Bazley's bounds for a two-electron quantum dot

Two electrons in ℝ² have H = ½(p₁² + p₂² + r₁² + r₂²) + V in oscillator units, with V = 1/r at distance r. In effective atomic units that is ω = 1. E is the lowest level with relative angular momentum 5 (a triplet) and an unexcited centre of mass.

Bounds are rounded outwards (lower ones down, upper ones up). Gaps come from the printed numbers.

Write the state as f(r) times the free r⁵ exp(−r²/4). On f, H = 7 + K + V, and means ⟨…⟩ have the weight r¹¹ exp(−r²/2). Here Krᵏ = k rᵏ − k(k + 10) rᵏ⁻², so Kr² = −24 + 2r² and Kr⁴ = −56r² + 4r⁴. ⟨Krᵏ⟩ = 0 and ⟨r⟩ = μ = (693/256)√(π/2) ≈ 3.392761 give ⟨r⁻¹⟩ = (1/11)μ, ⟨r²⟩ = 12, ⟨r³⟩ = 13μ, ⟨r⁴⟩ = 168, ⟨r⁵⟩ = 195μ, ⟨r⁶⟩ = 2688, ⟨r⁷⟩ = 3315μ, ⟨r⁸⟩ = 48384 and ⟨r⁹⟩ = 62985μ.

K has eigenfunctions f₀ = 1, f₁ = 1 − (1/12)r² and f₂ = 1 − (1/6)r² + (1/168)r⁴, at 0, 2 and 4, and ⟨f₁²⟩ = ⟨1 − (1/6)r² + (1/144)r⁴⟩ = 1 − 2 + 7/6 = 1/6 and ⟨f₂²⟩ = ⟨1 − (1/3)r² + (5/126)r⁴ − (1/504)r⁶ + (1/28224)r⁸⟩ = 1 − 4 + 20/3 − 16/3 + 12/7 = 1/21. If P projects on the first n, Schwarz's inequality gives Bazley's V ≥ P(PV⁻¹P)⁻¹P. K plus this smaller operator is an n × n matrix with all other levels untouched, so its levels are lower bounds. V⁻¹ = r needs
⟨f₀|r|f₀⟩ = ⟨r⟩ = μ
⟨f₀|r|f₁⟩ = ⟨r − (1/12)r³⟩ = μ − (13/12)μ = −(1/12)μ
⟨f₁|r|f₁⟩ = ⟨r − (1/6)r³ + (1/144)r⁵⟩ = μ − (13/6)μ + (65/48)μ = (3/16)μ
⟨f₀|r|f₂⟩ = ⟨r − (1/6)r³ + (1/168)r⁵⟩ = μ − (13/6)μ + (65/56)μ = −(1/168)μ
⟨f₁|r|f₂⟩ = ⟨r − (1/4)r³ + (5/252)r⁵ − (1/2016)r⁷⟩ = μ − (13/4)μ + (325/84)μ − (1105/672)μ = −(17/672)μ
⟨f₂|r|f₂⟩ = ⟨r − (1/3)r³ + (5/126)r⁵ − (1/504)r⁷ + (1/28224)r⁹⟩ = μ − (13/3)μ + (325/42)μ − (1105/168)μ + (20995/9408)μ = (185/3136)μ.
Normalized, V⁻¹ ≈ [[3.393, −0.6925, −0.09255], [−0.6925, 3.817, −0.9634], [−0.09255, −0.9634, 4.203]], which is inverted before rounding.
n = 1 gives the level 1/(μ) ≈ 0.295 < 2, so E − 7 ≥ 0.294.
For n = 2, inverting and adding K gives [[0.3061, 0.0555], [0.0555, 2.2721]], with lowest eigenvalue 1.2891 − √(0.983² + 0.0555²) ≈ 0.305 < 4, so E − 7 ≥ 0.304.
For n = 3, inverting and adding K gives [[0.3078, 0.0611, 0.0208], [0.0611, 2.2902, 0.0679], [0.0208, 0.0679, 4.2539]], with lowest eigenvalue 0.306 < 6, so E − 7 ≥ 0.305.

From above, ⟨1/r − (1/12)r⟩ = (1/11)μ − (1/12)μ = (1/132)μ and ⟨1/r − (1/6)r + (1/144)r³⟩ = (1/11)μ − (1/6)μ + (13/144)μ = (23/1584)μ give the Ritz matrix [[0.308, 0.063], [0.063, 2.296]], with lowest eigenvalue 1.302 − √(0.994² + 0.063²) ≈ 0.306. Here are the bounds on E − 7, with gaps relative to V's shift of this level, about 0.306.
n | lower | upper | gap
1 | 0.294 | 0.309 | 4.9%
2 | 0.3045 | 0.3065 | 0.65%
4 | 0.30611 | 0.30629 | 0.059%
8 | 0.3062722 | 0.3062821 | 0.0032%
16 | 0.30628142 | 0.30628182 | 0.00013%
32 | 0.306281800 | 0.306281813 | 4.2×10⁻⁶%
Even functions miss the cusp f′(0)/f(0) = 1/11. Altogether 7.306281800 ≤ E ≤ 7.306281813.